Confining the equilibrium size of ¹Ag in two electrons on six charges 1/3 (2 × 3 ladder)

Two electrons move in the continuum around fixed point charges: X(1), X(2) and X(3) are one row of a square grid of spacing R, and X(4), X(5) and X(6) lie beside them in that order. In atomic units Ĥ = h₁ + h₂ + 1/r₁₂ + C/R, with h = −∇²/2 − (1/3)/r_X(1) − (1/3)/r_X(2) − (1/3)/r_X(3) − (1/3)/r_X(4) − (1/3)/r_X(5) − (1/3)/r_X(6). Here C/R is the centres' exact repulsion, so C is 7·(1/9)/1 + 4·(1/9)/1.414 + 2·(1/9)/2 + 2·(1/9)/2.236 ≈ 1.303. The point group is D2h, with X(1) at (−0.50, −1.00, 0)R and X(2) at (−0.50, 0, 0)R and the others placed by symmetry. E(R) is the lowest level in ¹Ag (totally symmetric). Where is its minimum, with the shape held fixed?

Bounds are rounded outwards (lower ones down, upper ones up), C is rounded down in the bound for small R, and each chord's constant term comes from its rounded slope. Gaps and percentages come from the printed numbers, and the gaps are rounded up.

At each size, h is replaced by certified lower bounds on its levels, and 1/r₁₂ by the smaller (Q r₁₂ Q)⁻¹ on a set Q of orbital pairs. That is Bazley's lower bound on E, and it also gives a ρ below the next level. A normalized ψ of K correlated Gaussians gives the upper bound λ, with residual r = (Ĥ − λ)ψ. For a shift c that makes Ĥ + c positive, (Ĥ − E)(Ĥ − ρ)/(Ĥ + c) ≥ 0. This weighted form of Temple's inequality puts E within the gap μ(ρ + c)/(ρ − λ) of λ, for a certified μ ≥ ⟨r|(Ĥ + c)⁻¹|r⟩, rounded up far enough to cover the rounding of λ. An uncertified scan with a small basis locates the well and guides the choice of sizes. At R = 1.88, where ρ = −0.204 and c = 1.438:

K | λ | weighted gap
8 | −0.4087 | 0.00306·1.234/0.2047 ≤ 0.0185
16 | −0.40975 | 0.000628·1.234/0.20575 ≤ 0.00377
32 | −0.409973 | 0.000108·1.234/0.205973 ≤ 0.000648
64 | −0.4100081 | 1.48×10⁻⁵·1.234/0.2060081 ≤ 0.0000887
128 | −0.4100128 | 1.78×10⁻⁶·1.234/0.2060128 ≤ 0.0000107

The well's lowest upper bound is U = −0.4100128, at R = 1.88. Other sizes, each with its own c, can do with fewer Gaussians where they lie well above that:

R | Bazley | ρ | K | λ | weighted gap | best lower bound L | seconds
0.9 | −0.2347 | 0.152 | 8 | −0.2138 | 0.00359·2.325/0.3658 ≤ 0.0229 | −0.2347 | 9.8
1.55 | −0.4101 | −0.155 | 32 | −0.400357 | 9.46×10⁻⁵·1.415/0.245357 ≤ 0.000546 | −0.400903 | 15
1.81 | −0.4173 | −0.196 | 128 | −0.40963364 | 1.65×10⁻⁶·1.255/0.21363364 ≤ 0.00000970 | −0.40964334 | 59
1.867 | −0.4172 | −0.202 | 128 | −0.40999250 | 1.67×10⁻⁶·1.231/0.20799250 ≤ 0.00000989 | −0.41000239 | 62
1.88 | −0.4170 | −0.204 | 128 | −0.4100128 | 1.78×10⁻⁶·1.234/0.2060128 ≤ 0.0000107 | −0.4100235 | 67
1.905 | −0.4170 | −0.206 | 128 | −0.4099931 | 1.73×10⁻⁶·1.221/0.2039931 ≤ 0.0000104 | −0.4100035 | 64
1.965 | −0.4163 | −0.212 | 128 | −0.4096552 | 1.67×10⁻⁶·1.196/0.1976552 ≤ 0.0000102 | −0.4096654 | 58
2.3 | −0.4078 | −0.234 | 32 | −0.402390 | 0.000125·1.05/0.168390 ≤ 0.000780 | −0.403170 | 15
4.5 | −0.3182 | −0.243 | 8 | −0.3154 | 0.00293·0.528/0.0724 ≤ 0.0214 | −0.3182 | 13
9.5 | −0.2111 | −0.204 | 8 | −0.2088 | 0.00287·0.389/0.0048 ≤ 0.2326 | −0.2111 | 13
20 | −0.1484 | −0.147 | 8 | −0.1450 | no bound | −0.1484 | 24

Scaling lengths by R turns R²Ĥ into a kinetic energy plus R times a fixed potential, so R²E is concave and lies above its chords. Between sizes a and b, R²(E − U) is therefore at least its own chord less |U|(R − a)(b − R). Give each size with L > U the reach w = R√((L − U)/|U|), rounded down. By Cauchy–Schwarz, E stays above U between two sizes whose reaches add up to more than the step between them:

R | L − U | w | w + next w, against the step
0.9 | 0.1753128 | 0.588 | 0.819 > 0.65
1.55 | 0.0091098 | 0.231 | 0.2853 > 0.26
1.81 | 0.00036946 | 0.0543 | 0.0637 > 0.057
1.867 | 0.00001041 | 0.0094 | —
1.88 | −0.0000107 | no reach | —
1.905 | 0.0000093 | 0.00907 | 0.06617 > 0.06
1.965 | 0.0003474 | 0.0571 | 0.3541 > 0.335
2.3 | 0.0068428 | 0.297 | 2.417 > 2.2
4.5 | 0.0918128 | 2.12 | 8.73 > 5
9.5 | 0.1989128 | 6.61 | 22.51 > 10.5
20 | 0.2616128 | 15.9 | —

For small R, uniting the centres and dropping the electrons' repulsion (1s², charge 2) gives E ≥ −4 + 1.3025/R, which is at least 0.34 up to R = 0.3. Its reach there is 0.405, and 0.993 > 0.6 joins it to R = 0.9. For large R, the lowest level of h is above −0.1304 at R = 20 and never falls on stretching (Lieb and Simon), so from there on E ≥ −0.2608 > U. Over all R, then, E is lowest between R = 1.867 and 1.905 (±1.0%). The chords there, rounded down to R²E ≥ 1.4498073 − 1.5420183R and 1.4630002 − 1.5490358R, keep E above −0.410024 and −0.410033, so that minimum is in [−0.410033, −0.4100128]. The minimum is between 0.2989016 and 0.298922 below separated centres with one 1s electron on a charge 1/3 and one 1s electron on another charge 1/3 (−1/18 − 1/18 = −1/9), a depth known to ±0.0034%. Other ways of breaking up, or of changing shape, may lie lower. Bazley's bounds alone first exceed U at R = 0.9 and 2.3, going outwards.